Quenched free energy of a disordered Blume–Capel chain

An infinite chain has spins σ = 0, ±1. A step adds a spin, with weight x^(1 + σσ′) for its bond, times u if it is ±1 or v if it is 0. Steps are independently of type A with (u, v) = (4, 2) or B with (u, v) = (3, 1), equally likely, and x = 3 throughout. Bound γ = lim ⟨ln Z⟩/N = −βf per step.

Bounds are rounded outwards (lower ones down, upper ones up), as are the least and greatest ratios below. Gaps come from the printed numbers.

The state is the last spin, ±1 or 0. From the old state (row) to the new (column), the transfer matrices are A = [40 6; 24 6] and B = [30 3; 18 3].

By Jensen, averaging Z itself bounds γ from above: (1/2)A + (1/2)B = [70 9; 42 9]/2 has the characteristic polynomial 2λ² − 79λ + 126 and top eigenvalue (79 + √5233)/4 ≈ 37.8349, so γ ≤ 3.6333. Multiplying each type's matrix by some c > 0 only adds ⟨ln c⟩ to γ, but can improve this annealed bound (Morita). Annealing shifts the types' frequencies to 0.579 and 0.421, and c = (3, 4) counters that. It gives [120 15; 72 15], with eigenvalue (135 + 3√1705)/2 ≈ 129.4375, and subtracting (1/2) ln 3 + (1/2) ln 4 leaves γ ≤ 3.6208. Such weights on runs of 2, 3 and 4 steps give 3.6206285, 3.6206285 and 3.6206285. From below, ln Z is convex in the entries' logarithms, so each entry may be replaced by its geometric mean: [34.641 4.2426; 20.785 4.2426] has eigenvalue 37.3079, and γ ≥ 3.6192.

End the product of matrices with the column e = (3, 2), which doesn't change γ. A step M after the k steps W multiplies Z by a weighted mean of the ratios of WMe's components to We's, whatever came earlier. So the mean logarithms of the least and greatest ratio bound γ.
k = 0: Ae = (132, 84): 42 to 44; Be = (96, 60): 30 to 32. So (1/2) ln 42 + (1/2) ln 30 ≤ γ ≤ (1/2) ln 44 + (1/2) ln 32, or 3.569 ≤ γ ≤ 3.625.
k = 1: AAe = (5784, 3672): 306/7 to 482/11; ABe = (4200, 2664): 222/7 to 350/11; BAe = (4212, 2628): 219/5 to 351/8; BBe = (3060, 1908): 159/5 to 255/8. So (1/4) ln(306/7) + (1/4) ln(222/7) + (1/4) ln(219/5) + (1/4) ln(159/5) ≤ γ ≤ (1/4) ln(482/11) + (1/4) ln(350/11) + (1/4) ln(351/8) + (1/4) ln(255/8), or 3.6183 ≤ γ ≤ 3.6209.
k = 2: AAAe = (253392, 160848): 2234/51 to 43.810; AABe = (183984, 116784): 1622/51 to 31.810; ABAe = (184248, 116856): 1623/37 to 43.869; ABBe = (133848, 84888): 1179/37 to 31.869; BAAe = (184536, 115128): 3198/73 to 43.812; BABe = (133992, 83592): 2322/73 to 31.812; BBAe = (134244, 83700): 2325/53 to 3729/85; BBBe = (97524, 60804): 1689/53 to 2709/85. The unrounded ratios give 3.62053 ≤ γ ≤ 3.62064.
k = 3: AAAAe = (11100768, 7046496): 43.808 to 43.809; AAABe = (8060064, 5116320): 31.808 to 31.809; AABAe = (8071056, 5123088): 43.868 to 43.869; AABBe = (5863248, 3721680): 31.868 to 31.869; ABAAe = (8072208, 5119632): 43.811 to 43.812; ABABe = (5861232, 3717360): 31.811 to 31.812; ABBAe = (5871960, 3724056): 43.870 to 43.871; ABBBe = (4265784, 2705400): 31.870 to 31.871; BAAAe = (8084304, 5043600): 43.808 to 43.809; BAABe = (5869872, 3662064): 31.808 to 31.809; BABAe = (5878008, 3667032): 43.868 to 43.869; BABBe = (4270104, 2663928): 31.868 to 31.869; BBAAe = (5881464, 3667032): 43.811 to 43.812; BBABe = (4270536, 2662632): 31.811 to 31.812; BBBAe = (4278420, 2667492): 43.870 to 43.871; BBBBe = (3108132, 1937844): 31.870 to 31.871. The unrounded ratios give 3.6206243 ≤ γ ≤ 3.6206289.

Gaps are relative to the plain annealed bound's excess over the last row's midpoint, 0.0127.
k | sequences | γ ≥ | γ ≤ | gap | time
3 | 16 | 3.6206243 | 3.6206289 | 0.036% | <0.01 s
4 | 32 | 3.62062831 | 3.62062851 | 0.0016% | <0.01 s
5 | 64 | 3.620628487 | 3.620628496 | 7.1×10⁻⁵% | <0.01 s

The periodic chain AB = [1308 138; 828 90] grows at 3.6205 per step, below γ. Long pure stretches, with eigenvalues 23 + √433 and (33 + 3√105)/2, give 3.6208, above γ.